A wire network of eight cells at flux 1/6 per square

· · 1 · · ·
· · 2 3 4 5
6 7 8 · · ·

Equal digits mark the unit squares of one cell, and thin wires follow the cells' outlines. With f = 1/6 flux quanta per square, bound the lowest eigenvalue λ of (−i d/ds − a)², where a is the vector potential along a wire and junctions are Kirchhoff. In a superconductor, λ sets the Little–Parks shift of Tc.

Bounds are rounded outwards (lower ones down, upper ones up). Percentages come from the printed bounds.

From the picture's lower left corner, the junctions are at A(2, 2), B(3, 2), C(4, 2), D(5, 2), E(1, 1), F(2, 1), G(3, 1), H(4, 1), I(5, 1), J(1, 0), K(2, 0). A ring of length P whose flux is δ from an integer costs at least (2πδ/P)². Share out each wire's kinetic energy among rings:

cells enclosed | wires | P | flux | level | share | share×level ≥
1 | AB AB′ | 4 | 1/6 | π²/144 | 1/2 | 0.0342
5 | DI DI′ | 4 | 1/6 | π²/144 | 1/2 | 0.0342
6 | EJ EJ′ | 4 | 1/6 | π²/144 | 1/2 | 0.0342
8 | FG FK GK | 4 | 1/6 | π²/144 | 1/2 | 0.0342
3, 4 | BC BG CD DI GH HI | 6 | 1/3 | π²/81 | 1/2 | 0.0609
4, 5 | CD CH DI′ HI | 6 | 1/3 | π²/81 | 1/2 | 0.0609
6, 7 | EF EJ′ FK JK | 6 | 1/3 | π²/81 | 1/2 | 0.0609
1, 2, 3 | AB′ AF BC CH FG GH | 8 | 1/2 | π²/64 | 1/2 | 0.0771
2, 7, 8 | AB AF BG EF EJ GK JK | 8 | 1/2 | π²/64 | 1/2 | 0.0771

No wire's shares may exceed 1 in all, and each wire collects share×level from every ring through it. The phase θ is for later.

wire | cells beside it | ℓ | θ = 2πf∫x dy | share used | cost per probability
AB | 1, 2 | 1 | 0 | 1 | 0.0342 + 0.0771 = 0.1113
AB′ | 1 | 3 | −π/3 | 1 | 0.0342 + 0.0771 = 0.1113
AF | 2 | 1 | −2π/3 | 1 | 0.0771 + 0.0771 = 0.1542
BC | 3 | 1 | 0 | 1 | 0.0609 + 0.0771 = 0.1380
BG | 2, 3 | 1 | −π | 1 | 0.0609 + 0.0771 = 0.1380
CD | 4 | 1 | 0 | 1 | 0.0609 + 0.0609 = 0.1218
CH | 3, 4 | 1 | −4π/3 | 1 | 0.0609 + 0.0771 = 0.1380
DI | 4, 5 | 1 | −5π/3 | 1 | 0.0342 + 0.0609 = 0.0951
DI′ | 5 | 3 | −2π | 1 | 0.0342 + 0.0609 = 0.0951
EF | 7 | 1 | 0 | 1 | 0.0609 + 0.0771 = 0.1380
EJ | 6, 7 | 1 | −π/3 | 1 | 0.0342 + 0.0771 = 0.1113
EJ′ | 6 | 3 | 0 | 1 | 0.0342 + 0.0609 = 0.0951
FG | 2, 8 | 1 | 0 | 1 | 0.0342 + 0.0771 = 0.1113
FK | 7, 8 | 1 | −2π/3 | 1 | 0.0342 + 0.0609 = 0.0951
GH | 3 | 1 | 0 | 1 | 0.0609 + 0.0771 = 0.1380
GK | 8 | 2 | −π | 1 | 0.0342 + 0.0771 = 0.1113
HI | 4 | 1 | 0 | 1 | 0.0609 + 0.0609 = 0.1218
JK | 7 | 1 | 0 | 1 | 0.0609 + 0.0771 = 0.1380

The cheapest wire bounds the whole, so λ ≥ 0.0951, set by DI, DI′, EJ′ and FK. From above, London's trial state has constant modulus. If its phase winds (0, 0, 0, 0, 0, 0, 0, 0) times around the cells, its loop currents 2πj obey Kirchhoff's equations, with lengths as resistances and winding − flux as the source:

4j₁ − j₂ = −1/6
−j₁ + 4j₂ − j₃ − j₈ = −1/6
−j₂ + 4j₃ − j₄ = −1/6
−j₃ + 4j₄ − j₅ = −1/6
−j₄ + 4j₅ = −1/6
4j₆ − j₇ = −1/6
−j₆ + 4j₇ − j₈ = −1/6
−j₂ − j₇ + 4j₈ = −1/6

Thus j = (−58, −88, −75, −68, −53, −53, −68, −75)/864, and Σj×(right side) = 269/2592. Times 4π², over the total length 25, this gives λ ≤ 0.1639. The windings (0, 1, 0, 0, 0, 0, 0, 0) give the next-lowest value, 0.3335.

Solving on each wire gives an exact count. The levels below k² number Σ⌊kℓ/π⌋ plus the negative pivots of the Hermitian matrix with diagonal Σ cot kℓ and off-diagonals −Σexp(iθ)/sin kℓ.

Here every kℓ is below π, so only the pivots count.

k | pivots, A to K | count
0.4009 | 5.10, 5.41, 5.87, 3.98, 5.10, 6.25, 5.13, 3.96, 0.429, 2.31, 0.00019 | 0
0.401 | 5.10, 5.41, 5.86, 3.98, 5.10, 6.25, 5.12, 3.96, 0.428, 2.31, −0.0061 | 1

The count gives 0.160720 ≤ λ ≤ 0.160801. The rings reach 59% of that upper bound, and London's exceeds it by 1.9%.

The three methods at this and other fields:

flux f | rings' bound, best shares | λ | London's bound | windings
1/16 | 0.0147 | 0.0229 to 0.0230 | 0.0231 | (0, 0, 0, 0, 0, 0, 0, 0)
1/8 | 0.0580 | 0.0913 to 0.0914 | 0.0922 | (0, 0, 0, 0, 0, 0, 0, 0)
1/6 | 0.100 | 0.160720 to 0.160801 | 0.164 | (0, 0, 0, 0, 0, 0, 0, 0)
3/16 | 0.114 | 0.201 to 0.202 | 0.208 | (0, 0, 0, 0, 0, 0, 0, 0)
1/4 | 0.187 | 0.296 to 0.297 | 0.369 | (0, 0, 0, 0, 0, 0, 0, 0)
3/8 | 0.176 | 0.439 to 0.440 | 0.532 | (0, 1, 0, 1, 0, 0, 1, 0)
1/2 | 0.308 | 0.513 to 0.514 | 0.563 | (0, 1, 0, 1, 0, 0, 1, 0)